Bounds on the magnetization curve of the spin-3/2 Heisenberg antiferromagnet on the hyperoctagon lattice

Spins 3/2 sit on the infinite hyperoctagon lattice (the cubic three-coordinated net (10,3)-a). Its 3D cell has four sites (A1 to A4), and A3(0,1,0) is A3 shifted by (0,1,0) cells. Each cell's six bonds are equivalent, with J = 1: A1–A2, A1–A3(0,1,0), A1–A4(0,0,−1), A2–A3, A2–A4, A3–A4(1,0,0).
H = Σ J Sᵢ·Sⱼ − h Σ Sᶻᵢ counts each bond once, with ħ = 1. Bound the ground-state energy per site e at every h ≥ 0, and the field h* at which all spins become polarized.

Decimal bounds and ranges are rounded outwards (lower ends down, upper ends up). Gaps come from the rounded bounds.

Let c be the mean of ⟨S·S⟩ over the bonds, and m that of ⟨Sᶻ⟩. Then e = (3/2)c − hm. A piece with total spin T has Tᶻ ≤ T, so any rising line under its levels, plotted against T, is an operator inequality in Tᶻ. Averaged over the piece's symmetry copies, it holds for these means in any state. S₁, S₂, … are a piece's spins as listed, and a sum of spins shares its letter with its quantum number.

The bond A1–A2 has levels −15/4, −11/4, −3/4, 9/4 at T = 0, 1, 2, 3, so c ≥ max[−15/4, 2m − 15/4, 4m − 19/4, 6m − 27/4].
(a) On the three-arm star {A1, A2, A3(0,1,0), A4(0,0,−1)}, K = S₂+S₃+S₄ and T = S₁+K give S₁·K = (1/2)T(T+1) − (1/2)K(K+1) − 15/8. Its lowest level for each T is −15/4, −21/4, −27/4, −33/4, −17/4, 3/4, 27/4 at T = 0, 1, 2, 3, 4, 5, 6, and Tᶻ averages to 4m. So
  3c ≥ max[−33/4, 16m − 81/4, 20m − 97/4, 24m − 117/4].

Minimizing e under these, with c ≤ 9/4 and |m| ≤ 3/2, gives a broken line:
h | optimal c | optimal m | e ≥
0 to 6 | −11/4 | 1/2 | −33/8 − (1/2)h
6 to 9 | −3/4 | 1 | −9/8 − h
above 9 | 9/4 | 3/2 | 27/8 − (3/2)h
As e is concave in h, and its slope is at least −3/2, only the corners need proof, each by a positive combination of the inequalities:
  h = 0: e = (3/2)c ≥ −33/8
  h = 6: e = (3/2)(c − 4m) ≥ −57/8
  h = 9: e = (3/2)(c − 6m) ≥ −81/8

Trial states give upper bounds. In the cone state the spins have azimuth 0° at A1, 180° at A2, 0° at A3, 0° at A4, advancing by 180°, 180° and 180° per cell along the axes, and one polar angle θ. So e ≤ −(27/8) sin²θ + (27/8) cos²θ − (3/2)h cos θ, which is least at cos θ = (1/9)h, up to 1.
State 1 has all spins up: c = 9/4 and m = 3/2, so e ≤ 27/8 − (3/2)h.

The pieces are added one at a time below. Gaps are relative to 3.375, the size of the trial energy at h = 0. The last column is what the inequalities allow once e is at most the trial energy, before that is rounded.
h | e ≥ from bonds | with (a) | e ≤ | gap | m over its saturated value
0 | −5.625 | −4.125 | −3.375 (cone) | 22% | ≤ 0.42
2 | −5.625 | −5.125 | −3.708 (cone) | 42% | ≤ 0.57
4 | −6.125 | −6.125 | −4.708 (cone) | 42% | 0.09 to 0.73
6 | −7.125 | −7.125 | −6.375 (cone) | 22% | 0.25 to 0.84
8 | −9.125 | −9.125 | −8.708 (cone) | 12% | 0.52 to 0.95

Above h = 9 the lower bound equals the polarized state's energy, so h* ≤ 9. The cone is lower than that state up to h = 9. So h* = 9 exactly.